Certified correlations of the spin-½ Ising chain with a field along z and a field along x

Each site n ∈ ℤ has a spin Sₙ of length ½ (ħ = 1), and

H = Σₙ [SˣₙSˣₙ₊₁ − 0.25 Sᶻₙ − 0.75 Sˣₙ].

Bound the mean of O = SᶻₙSᶻₙ₊₁, averaged over n, in every ground state, and then other correlations.

Bounds are rounded outwards (lower ones down, upper ones up). Widths come from the printed bounds.

The spectrum of O runs from −0.25 to 0.25. A matrix-product state of bond dimension χ = 32 has energy at most U = −0.2834 per site. A ground state of H is a trial state for H + tΣₙO, so if that operator's energy is at least L(t), then t⟨O⟩ ≥ L(t) − U.

For t = 0.25, that operator is the sum of the translates of

K = 0.5 Sˣ₁Sˣ₂ + 0.5 Sˣ₂Sˣ₃ − 0.06 Sᶻ₁ − 0.13 Sᶻ₂ − 0.06 Sᶻ₃ − 0.18 Sˣ₁ − 0.39 Sˣ₂ − 0.18 Sˣ₃ + 0.125 Sᶻ₁Sᶻ₂ + 0.125 Sᶻ₂Sᶻ₃.

The lowest of the 8 levels of K is −0.2947. So ⟨O⟩ ≥ (−0.295 + 0.2834)/0.25 ≥ −0.047.

For t = −0.5, take

K = 0.5 Sˣ₁Sˣ₂ + 0.5 Sˣ₂Sˣ₃ + 0.05 Sᶻ₁ − 0.35 Sᶻ₂ + 0.05 Sᶻ₃ − 0.15 Sˣ₁ − 0.45 Sˣ₂ − 0.15 Sˣ₃ − 0.25 Sᶻ₁Sᶻ₂ − 0.25 Sᶻ₂Sᶻ₃.

The lowest of the 8 levels of K is −0.3712. So ⟨O⟩ ≤ (−0.372 + 0.2834)/(−0.5) ≤ 0.178.

Averaged over translations, any state's density matrix on S₁…S₆ has equal marginals on its first and last five spins. Minimizing the energy over all such matrices, at round values of t picked with hindsight from the optimization below, gives:

t | L(t) | ⟨O⟩
−0.2 | −0.3110 | ≤ 0.138
−0.1 | −0.2966 | ≤ 0.132
−0.05 | −0.2905 | ≤ 0.142
0.05 | −0.2813 | ≥ 0.042
0.1 | −0.2788 | ≥ 0.046
0.2 | −0.2780 | ≥ 0.027

With t optimized for each side, and shown rounded, the interval closes as follows. Each row rests on separate certificates, which are not printed. Widths are fractions of the operator's spectral range.

cluster | L(0) | best t (lower, upper) | ⟨O⟩ | width | time
S₁S₂ | −0.303 | 0.1134, −6.7 | 0.044 to 0.25 | 41% | 0.03 s
S₁S₂S₃ | −0.2917 | 0.113, −0.392 | 0.044 to 0.172 | 26% | 0.04 s
S₁…S₄ | −0.2877 | 0.113, −0.20 | 0.044 to 0.150 | 21% | 0.04 s
S₁…S₅ | −0.2858 | 0.097, −0.119 | 0.044 to 0.135 | 18% | 0.07 s
S₁…S₆ | −0.2853 | 0.080, −0.101 | 0.047 to 0.132 | 17% | 0.3 s

Without any U, S₁…S₆ allows −0.25 to 0.25; with U = −0.2812 (χ = 1), 0.025 to 0.149.

The same method bounds other means. The last two columns, from the density matrix that gives L(0) and from the trial state, are uncertified.

operator | spectral range | proved on S₁…S₆ | width | at L(0) | trial state
SˣₙSˣₙ₊₁ | 0.5 | −0.182 to −0.087 | 19% | −0.138 | −0.143
Sᶻₙ | 1 | 0.219 to 0.338 | 12% | 0.282 | 0.267
Sˣₙ | 1 | 0.060 to 0.153 | 9.3% | 0.103 | 0.098
SᶻₙSᶻₙ₊₁ | 0.5 | 0.047 to 0.132 | 17% | 0.092 | 0.079
SʸₙSʸₙ₊₁ | 0.5 | 0.017 to 0.079 | 12% | 0.051 | 0.040
SˣₙSˣₙ₊₂ | 0.5 | 0.105 to 0.188 | 17% | 0.149 | 0.151
SᶻₙSᶻₙ₊₂ | 0.5 | 0.066 to 0.139 | 15% | 0.105 | 0.093
SʸₙSʸₙ₊₂ | 0.5 | −0.034 to 0.011 | 9.0% | −0.014 | −0.007
SˣₙSˣₙ₊₃ | 0.5 | −0.176 to −0.051 | 25% | −0.120 | −0.122

The sign of ⟨SʸₙSʸₙ₊₂⟩ stays open.